Ising model on the square-octagon lattice, with J₁, J₂, J₃ and J₄

The infinite square-octagon lattice consists of the integer points (x, y) with exactly one coordinate divisible by 3, with metric R² = x² + y². Each site has a spin σ = ±1, and H = Σ J σᵢσⱼ, counting each pair once, with couplings labelled by symmetry class.

class | R² | example | pairs per site
1 | 1 | (1,0) to (2,0) | 1/2
2 | 2 | (1,0) to (0,1) | 1
3 | 4 | (−1,0) to (1,0) | 1/2
4 | 5 | (2,0) to (0,1) | 2

Bound the ground-state energy per site, E₀, for (J₁, J₂, J₃, J₄) = (−12, 3, 8, −7), (−4, 3, 2, −1) and (6, 1, 2, 1).

With spatial averages C = ⟨σᵢσⱼ⟩, the energy per site is E = (1/2)J₁C₁ + J₂C₂ + (1/2)J₃C₃ + 2J₄C₄. An inequality that holds in every state of a small cluster can be averaged over all the cluster's symmetry images. That makes it a linear constraint on these moments in any configuration, periodic or not. Below, a, b, c, … are the values on a cluster's sites, in order, and brackets give the classes of their pairs. Each step adds a constraint that the last optimum violates, and minimizes E again. The steps were picked from a wider search, with the final certificate known.

For (−12, 3, 8, −7), E = −6C₁ + 3C₂ + 4C₃ − 14C₄. Term by term, E ≥ −27 at the moments (C₁, C₂, C₃, C₄) = (1, −1, −1, 1).
On the triangle a (−1,0), b (1,0), c (0,2) [ab in class 3; ac, bc in 4], ⟨(a+b−c)²⟩ = 3 + 2C₃ − 4C₄ ≥ 1, as the sum is odd, so L₁ = 1 + C₃ − 2C₄ ≥ 0. It was −2 at the last optimum; now linear programming gives E ≥ −19 at (1, −1, 1, 1).
On the triangle a (1,0), b (2,0), c (0,1) [ab in 1; ac in 2; bc in 4], (a−b+c)² ≥ 1 gives L₂ = 1 − C₁ + C₂ − C₄ ≥ 0. It was −2; now E ≥ −13 at (1, 1, 1, 1).
The certificate is E + 13 = 4L₁ + 3L₂ + 3(1 − C₁) + 3(1 − C₄), in which no term is negative. From above, a search of periodic cells suggests σ = +1 everywhere. Per cell 0 of 2, 0 of 4, 0 of 2 and 0 of 8 pairs are antiparallel, which matches the optimum, so E₀ = −13.
Relative to the ordering energy (a uniformly random configuration’s energy minus this one’s), 13, the gap went 108%, 46%, 0, and dropping one constraint reopens it to 62% (L₁) or 46% (L₂). For general couplings the multipliers are J₃/2 on L₁, J₂ on L₂, (−J₁ − 2J₂)/2 on (1 − C₁) and −J₂ − J₃ − 2J₄ on (1 − C₄). Varying J₄ alone, the proof holds for J₄ ≤ −11/2. Above −11/2 the structure is beaten by σ = −1 only where x + y ≡ 1, 2 mod 6 (8-site cell), with moments (1, 0, −1, 0).

For (−4, 3, 2, −1), E = −2C₁ + 3C₂ + C₃ − 2C₄. With L₁ and L₂, E ≥ −4 at (1, −1, −1, −1).
On (−1,0), (1,0), (0,1) [ac, bc in 2; ab in 3], (a+b+c)² ≥ 1 gives L₃ = 1 + 2C₂ + C₃ ≥ 0. It was −2; now E ≥ −3 at (1, 0, −1, 0).
The certificate is E + 3 = (1/4)L₁ + (3/2)L₂ + (3/4)L₃ + (1/2)(1 − C₁). Take σ = −1 only where x + y ≡ 1, 2 mod 6 (8-site cell). Per cell 0 of 4, 4 of 8, 4 of 4 and 8 of 16 pairs are antiparallel, which matches the optimum, so E₀ = −3.
Relative to the ordering energy, 3, the gap went 33%, 0, and dropping one constraint reopens it to 100% (L₂) or 33% (L₃). Dropping just L₁ costs nothing. As C₂ = −(1/4)L₁ + (1/2)L₂ + (1/4)L₃ − (1/2)(1 − C₁), any configuration within ε of E₀ has −ε ≤ C₂ ≤ (1/3)ε.

For (6, 1, 2, 1), E = 3C₁ + C₂ + C₃ + 2C₄. With L₁ to L₃, E ≥ −6 at (−1, 0, −1, −1).
On the sites of L₂, (a+b+c)² ≥ 1 gives L₄ = 1 + C₁ + C₂ + C₄ ≥ 0. It was −1; now E ≥ −5 at (−1, 1, −1, −1).
On the sites of L₃, (a+b−c)² ≥ 1 gives L₅ = 1 − 2C₂ + C₃ ≥ 0. It was −2; now E ≥ −4 at (−1, 0, −1, 0).
The certificate is E + 4 = 2L₄ + (1/2)L₅ + (1 + C₁) + (1/2)(1 + C₃). Take σ = −1 only where x − y ≡ 2 mod 3 (4-site cell). Per cell 2 of 2, 2 of 4, 2 of 2 and 4 of 8 pairs are antiparallel, which matches the optimum, so E₀ = −4.
Relative to the ordering energy, 4, the gap went 50%, 25%, 0, and dropping one constraint reopens it to 50% (L₄) or 25% (L₅). For general couplings the multipliers are 2J₄ on L₄, (2J₄ − J₂)/2 on L₅, (J₁ − 4J₄)/2 on (1 + C₁) and (J₂ + J₃ − 2J₄)/2 on (1 + C₃). Varying J₃ alone, the proof holds for J₃ ≥ 1. Below 1 the structure is beaten by σ = −1 only where x + y ≡ 0 mod 2 (8-site cell), with moments (−1, 1, 1, −1).

The searches whose results were kept took 0.3 s.